Enclosing the natural occupation numbers of thioformaldehyde

Thioformaldehyde, H₂CS, is planar (yz), with C–S in that order along the twofold axis z. It has C–H = 1.10 Å, C–S = 1.61 Å and ∠HCS = 123°. Ĥ is the Coulomb Hamiltonian of 10 electrons (14 more are frozen) in 9 orbitals: 6a₁² 2b₂² 7a₁² 2b₁² 3b₂² of Hartree–Fock (RHF) in cc-pVDZ, and the 4 virtual combinations closest to the STO-3G space. Its rounded integrals define a finite-basis problem, not the continuum one. Energies are in mEh, with totals counted from E(RHF) = −436.529 Eh. The Fock levels are 6a₁ −809 (38% on C), 2b₂ −633 (53% on C), 7a₁ −538 (64% on S), 2b₁ −415 (59% on S), 3b₂ −348 (91% on S), 3b₁ 148 (59% on C), 8a₁ 502 (42% on C), 4b₂ 615 (52% on H) and 9a₁ 622 (47% on C). Percentages are uncertified weights of orbitals on sets of like atoms and, below, of vectors in excitations i → a of the RHF determinant (only the largest are listed).

ψ is the lowest of 1408 ¹A₁ states (in C₂v), and n₁ ≥ … ≥ n₉ are the eigenvalues of its spin-summed one-electron density matrix. Given sharp floors L under its energy and β under the next level, bound them from the energies E and occupations of trial states φ: configuration interaction truncated by excitation rank. Bounds are rounded outwards. Widths are taken from the printed bounds; other table entries, intermediate steps and diagnostics use unrounded values.

As an exception, sums of occupations come from their rounded bounds. The margin (±) from Weyl's inequality is rounded up.

The second ¹A₁ level (84% 2b₁ → 3b₁), rounded down, is β = 266. A verified Cholesky factorization of Ĥ − β plus a rank-one term proves that only ψ lies below it (this step needs the whole matrix, and is not timed below). A converged Temple bound gives L ≈ −82.9852. By Eckart, the angle between φ and ψ has sin²θ ≤ (E − L)/(β − L). Half of any orbital's occupation is a probability, sin²α, and no measurement separates two states by more than their angle, so α moves by at most θ. By min–max this holds for each n_k.

CISD lies 4.2754 above L, so θ ≤ arcsin √(4.2754/348.985) ≈ 0.1110. Its n₆ = 0.0629 has α = 0.1782, so ψ's lies between 2 sin²(0.1782 − θ) and 2 sin²(0.1782 + θ), in [0.009, 0.163]. Its n₅ = 1.9398 has α = 1.3964, so ψ's lies between 2 sin²(1.3964 − θ) and 2 sin²(1.3964 + θ), in [1.841, 1.992]. Weyl's inequality with the trace distance gives only n₆ = 0.0629 ± 0.222, which does not even prove it positive. The last column divides by the uncertified true n₆ = 0.0739.
φ | dimension | ms to find φ | E − L | θ ≤ | true θ (uncertified) | n₅ of φ | of ψ | n₆ of φ | of ψ | width/n₆
RHF | 1 | <0.1 | 83.0 | 0.510 | 0.26 | 2 | [1.524, 2] | 0 | [0, 0.476] | 6.4
CISD | 73 | 0.8 | 4.28 | 0.111 | 0.044 | 1.9398 | [1.841, 1.992] | 0.0629 | [0.009, 0.163] | 2.1
CISDT | 289 | 10 | 3.30 | 0.0975 | 0.038 | 1.9378 | [1.852, 1.988] | 0.0651 | [0.014, 0.152] | 1.9
CISDTQ | 737 | 88 | 0.116 | 0.0183 | 0.0056 | 1.9296 | [1.915, 1.943] | 0.0735 | [0.060, 0.088] | 0.38
CISDTQ5 | 1144 | 280 | 0.0342 | 0.00990 | 0.0029 | 1.9294 | [1.921, 1.937] | 0.0738 | [0.066, 0.082] | 0.22
CISDTQ56 | 1357 | 500 | 0.00106 | 0.00175 | 0.00045 | 1.9293 | [1.9279, 1.9306] | 0.0739 | [0.0725, 0.0752] | 0.037

With CISDTQ56's θ ≤ 0.00175:
occupation | φ's natural orbital | in φ | α | in ψ
n₁ | 90% 3b₂ | 1.9969 | 1.5314 | [1.99662, 1.99718]
n₂ | 80% 6a₁ | 1.9896 | 1.4986 | [1.9890, 1.9901]
n₃ | 90% 2b₂ | 1.9781 | 1.4659 | [1.9773, 1.9789]
n₄ | 80% 7a₁ | 1.9759 | 1.4608 | [1.9751, 1.9767]
n₅ | 100% 2b₁ | 1.9293 | 1.3816 | [1.9279, 1.9306]
n₆ | 100% 3b₁ | 0.0739 | 0.1934 | [0.0725, 0.0752]
n₇ | 83% 9a₁ | 0.0198 | 0.0996 | [0.0190, 0.0205]
n₈ | 100% 4b₂ | 0.0197 | 0.0994 | [0.0189, 0.0204]
n₉ | 83% 8a₁ | 0.0170 | 0.0922 | [0.0163, 0.0177]

The weak occupations, from n₆ on, add up to [0.1267, 0.1338], while 10 less the others gives [0.1265, 0.1341]. Between 0.02 and 1.98, a common rule for choosing active orbitals, lie n₃ to n₆, and n₇ and n₈ remain undecided. Lowering L by 0.1 would widen n₆ to [0.061, 0.088], by 1 to [0.038, 0.120] and by 10 to [0.001, 0.250].

Varying C–S, with new orbitals, CISDTQ56 gives:
C–S | E − L | β − L | θ ≤ | n₅ of φ | of ψ | n₆ of φ | of ψ
1.40 Å | 0.000410 | 439 | 0.000967 | 1.9533 (2b₁) | [1.9526, 1.9539] | 0.0503 (3b₁) | [0.0496, 0.0509]
1.61 Å | 0.00106 | 349 | 0.00175 | 1.9293 (2b₁) | [1.9279, 1.9306] | 0.0739 (3b₁) | [0.0725, 0.0752]
1.90 Å | 0.00224 | 240 | 0.00306 | 1.8856 (2b₁) | [1.8827, 1.8885] | 0.1166 (3b₁) | [0.1137, 0.1195]
2.20 Å | 0.00117 | 147 | 0.00282 | 1.8183 (2b₁) | [1.8150, 1.8216] | 0.1828 (3b₁) | [0.1795, 0.1861]
2.60 Å | 0.000104 | 59 | 0.00134 | 1.6350 (2b₁) | [1.6329, 1.6371] | 0.3660 (3b₁) | [0.3639, 0.3681]

So n₆ rises at each step from 1.40 Å to 2.60 Å.